The saturation field of the spin-½ Heisenberg three-leg ladder

Each cell n ∈ ℤ has spins aₙ, bₙ and cₙ of length ½ (ħ = 1), and

H = H₀ − h Sᶻ_total, with H₀ = Σₙ [aₙ·aₙ₊₁ + bₙ·bₙ₊₁ + cₙ·cₙ₊₁ + aₙ·bₙ + bₙ·cₙ].

Bracket h_sat, the least h at which the polarized state is a ground state.

Upper bounds are rounded up, after adding a tiny safety margin.

The polarized state has ⟨H₀⟩ = 1.25 per cell. A magnon (one spin lowered by a step) of momentum k costs an eigenvalue of h + T, where the Hermitian matrix T has

T_aa = −1.5 + cos k, T_bb = −2 + cos k, T_cc = −1.5 + cos k, T_ab = 0.5, T_ac = 0, T_bc = 0.5.

With u = cos k, det(h + T) = (h + u − 1)(h + u − 2.5)(h + u − 1.5). This is h(h − 1.5)(h − 0.5) at k = 0 and (h − 2)(h − 3.5)(h − 2.5) at k = π. Over all k, the largest root in h occurs at k = π. Below it a magnon lowers the energy, so h_sat ≥ h₁ = 3.5, where det(h + T) = (u + 1)(u + 2)(u + 2.5).

For each spin let ν = ½ − Sᶻ and β = S⁺. Then, summing the quadratic form over sites, H = const + β†(h + T)β + V, with

V = Σₙ [ν(aₙ)ν(aₙ₊₁) + ν(bₙ)ν(bₙ₊₁) + ν(cₙ)ν(cₙ₊₁) + ν(aₙ)ν(bₙ) + ν(bₙ)ν(cₙ)].

At h = 3.5, with |A|² = A†A, β†(h + T)β = Σₙ [(1/2) |a⁺ₙ + a⁺ₙ₊₁|² + (1/2) |b⁺ₙ + b⁺ₙ₊₁|² + (1/2) |c⁺ₙ + c⁺ₙ₊₁|² + (1/4) |2a⁺ₙ + b⁺ₙ|² + (1/4) |b⁺ₙ + 2c⁺ₙ|²]. Every part is nonnegative at h₁, so h_sat = h₁ exactly.

For comparison, H is the sum of the translates of

K = a₁·a₂ + b₁·b₂ + c₁·c₂ + (1/2) (a₁·b₁ + a₂·b₂ + b₁·c₁ + b₂·c₂) − h[(1/2) (aᶻ₁ + aᶻ₂ + bᶻ₁ + bᶻ₂ + cᶻ₁ + cᶻ₂)],

whose polarized state lies below all its states with 1, 2, 3 and 4 magnons beyond h ≈ 3.50000, 2.931, 2.483 and 1.466 respectively (no larger number needs more than the highest of these), so h_sat ≤ 3.50001.

With coupling g on bₙ·cₙ, the cluster c₁…a₄ confirms each h₁ as h_sat to 0.00001:

g | h₁ | reached at
−1 | (4 + √3)/2 ≈ 2.8660 | k = π
0.25 | (21 + √13)/8 ≈ 3.0757 | k = π
0.5 | (11 + √3)/4 ≈ 3.1830 | k = π
1.5 | (13 + √7)/4 ≈ 3.9114 | k = π
2 | (7 + √3)/2 ≈ 4.3660 | k = π
3 | (8 + √7)/2 ≈ 5.3229 | k = π